A ground-state mean from energy bounds: a compass model in a field on a triangle with a tail

Each site has a spin ½ with Pauli matrices X, Y, Z, and a string is a product of these. Enclose ⟨O⟩ in any ground state, for
  (a) H = −3Z₁Z₂ − 2Y₁Y₃ − 2X₂X₃ − 2Z₃Z₄ − Y₁ − Y₂ − 2Y₃ − Y₄
    O = X₂X₃
  (b) H = −X₁X₂ − Y₁Y₃ − Z₂Z₃ + 2X₃X₄ − Y₁ − Y₂ − 2Y₃ − Y₄
    O = X₁X₂ − X₃X₄

Bounds are rounded outwards (lower ones down, upper ones up). Percentages come from the rounded numbers as printed.

(a) For an upper bound, start from the state with Y₁ = Y₂ = Y₃ = Y₄ = 1. With c = cos θ and s = sin θ, U = exp(iθG/2) has U†PU = cP + i·sPG if P anticommutes with G. Apply U in turn for
  G = X₁Z₂, c₁ = 4/5, s₁ = −3/5
  G = X₃Z₄, c₂ = 12/13, s₂ = −5/13
  G = X₂Z₃, c₃ = 24/25, s₃ = 7/25
Only products of the fixed strings have nonzero means in the starting state, so ⟨Z₁Z₂⟩ = −s₁c₃ = 72/125, ⟨Y₁Y₃⟩ = c₁c₂c₃ = 1152/1625, ⟨X₂X₃⟩ = c₂s₃ = 84/325, ⟨Z₃Z₄⟩ = −s₂ = 5/13, ⟨Y₁⟩ = c₁ = 4/5, ⟨Y₂⟩ = c₁c₃ = 96/125, ⟨Y₃⟩ = c₂c₃ = 288/325, ⟨Y₄⟩ = c₂ = 12/13. This gives ⟨H⟩ = −3·(72/125) − 2·(1152/1625) − 2·(84/325) − 2·(5/13) − 4/5 − 96/125 − 2·(288/325) − 12/13 = −2826/325 ≤ −8.6953.

If K = H + λO has ⟨K⟩ ≥ L in every state, then in a ground state λ⟨O⟩ is at least L minus the trial energy.

For λ = 3/2, K = −3Z₁Z₂ − 2Y₁Y₃ − (1/2)X₂X₃ − 2Z₃Z₄ − Y₁ − Y₂ − 2Y₃ − Y₄. On any set of mutually anticommuting strings P, Σ⟨P⟩² ≤ 1, because the operator Σ⟨P⟩P has the mean Σ⟨P⟩² and squares to that same number. These inequalities can be added with weights. The weighted sets
  1 × {Z₁Z₂, Y₁}
  1 × {Z₁Z₂, X₂X₃, Y₂}
  2 × {Z₁Z₂, Y₁Y₃, X₂X₃}
  2 × {X₂X₃, Z₃Z₄, Y₃}
  1 × {Z₃Z₄, Y₄}
add up to 4⟨Z₁Z₂⟩² + 2⟨Y₁Y₃⟩² + 5⟨X₂X₃⟩² + 3⟨Z₃Z₄⟩² + ⟨Y₁⟩² + ⟨Y₂⟩² + 2⟨Y₃⟩² + ⟨Y₄⟩² ≤ 7. By Cauchy–Schwarz, with each squared coupling divided by its coefficient in that sum,
  ⟨K⟩² ≤ 7·(9/4 + 4/2 + (1/4)/5 + 4/3 + 1 + 1 + 4/2 + 1) = 2233/30,
so ⟨O⟩ ≥ (−√(2233/30) + 8.6953)/(3/2) ≥ 0.045.

For λ = −2, K = −3Z₁Z₂ − 2Y₁Y₃ − 4X₂X₃ − 2Z₃Z₄ − Y₁ − Y₂ − 2Y₃ − Y₄. The weighted sets
  2 × {Z₁Z₂, Y₁}
  3 × {Z₁Z₂, X₂X₃, Y₂}
  5 × {Z₁Z₂, Y₁Y₃, X₂X₃}
  5 × {X₂X₃, Z₃Z₄, Y₃}
  2 × {Z₃Z₄, Y₄}
add up to 10⟨Z₁Z₂⟩² + 5⟨Y₁Y₃⟩² + 13⟨X₂X₃⟩² + 7⟨Z₃Z₄⟩² + 2⟨Y₁⟩² + 3⟨Y₂⟩² + 5⟨Y₃⟩² + 2⟨Y₄⟩² ≤ 17. By Cauchy–Schwarz,
  ⟨K⟩² ≤ 17·(9/10 + 4/5 + 16/13 + 4/7 + 1/2 + 1/3 + 4/5 + 1/2) = 52309/546,
so ⟨O⟩ ≤ (√(52309/546) − 8.6953)/2 ≤ 0.547.

Hence 0.045 ≤ ⟨O⟩ ≤ 0.547, which is 25% of [−1, 1]. Numerically (uncertified) ⟨O⟩ ≈ 0.292.

(b) For an upper bound, start from the state with Y₁ = Y₂ = Y₃ = Y₄ = 1. Apply U in turn for
  G = Z₃X₄, c₁ = 15/17, s₁ = −8/17
  G = X₁Z₂, c₂ = 24/25, s₂ = 7/25
  G = X₂Z₃, c₃ = 40/41, s₃ = −9/41
Then ⟨X₁X₂⟩ = s₂ = 7/25, ⟨Y₁Y₃⟩ = c₁c₂c₃ = 576/697, ⟨Z₂Z₃⟩ = −c₂s₃ = 216/1025, ⟨X₃X₄⟩ = s₁c₃ = −320/697, ⟨Y₁⟩ = c₂ = 24/25, ⟨Y₂⟩ = c₂c₃ = 192/205, ⟨Y₃⟩ = c₁c₃ = 600/697, ⟨Y₄⟩ = c₁ = 15/17. This gives ⟨H⟩ = −7/25 − 576/697 − 216/1025 + 2·(−320/697) − 24/25 − 192/205 − 2·(600/697) − 15/17 ≤ −6.7359.

For λ = 1/2, K = −(1/2)X₁X₂ − Y₁Y₃ − Z₂Z₃ + (3/2)X₃X₄ − Y₁ − Y₂ − 2Y₃ − Y₄. The weighted sets
  1 × {X₁X₂, Y₁}
  1 × {X₁X₂, Z₂Z₃, Y₂}
  2 × {Z₂Z₃, X₃X₄, Y₃}
  1 × {Y₁Y₃, Z₂Z₃, X₃X₄}
  1 × {X₃X₄, Y₄}
add up to 2⟨X₁X₂⟩² + ⟨Y₁Y₃⟩² + 4⟨Z₂Z₃⟩² + 4⟨X₃X₄⟩² + ⟨Y₁⟩² + ⟨Y₂⟩² + 2⟨Y₃⟩² + ⟨Y₄⟩² ≤ 6. By Cauchy–Schwarz,
  ⟨K⟩² ≤ 6·((1/4)/2 + 1 + 1/4 + (9/4)/4 + 1 + 1 + 4/2 + 1) = 333/8,
so ⟨O⟩ ≥ (−√(333/8) + 6.7359)/(1/2) ≥ 0.568.

For λ = −1, K = −2X₁X₂ − Y₁Y₃ − Z₂Z₃ + 3X₃X₄ − Y₁ − Y₂ − 2Y₃ − Y₄. The weighted sets
  2 × {X₁X₂, Y₁}
  2 × {X₁X₂, Z₂Z₃, Y₂}
  1 × {X₁X₂, Y₁Y₃, Z₂Z₃}
  4 × {Z₂Z₃, X₃X₄, Y₃}
  1 × {Y₁Y₃, Z₂Z₃, X₃X₄}
  2 × {X₃X₄, Y₄}
add up to 5⟨X₁X₂⟩² + 2⟨Y₁Y₃⟩² + 8⟨Z₂Z₃⟩² + 7⟨X₃X₄⟩² + 2⟨Y₁⟩² + 2⟨Y₂⟩² + 4⟨Y₃⟩² + 2⟨Y₄⟩² ≤ 12. By Cauchy–Schwarz,
  ⟨K⟩² ≤ 12·(4/5 + 1/2 + 1/8 + 9/7 + 1/2 + 1/2 + 4/4 + 1/2) = 4377/70,
so ⟨O⟩ ≤ (√(4377/70) − 6.7359) ≤ 1.172.

Hence 0.568 ≤ ⟨O⟩ ≤ 1.172, which is 15% of [−2, 2]. Numerically ⟨O⟩ ≈ 0.765.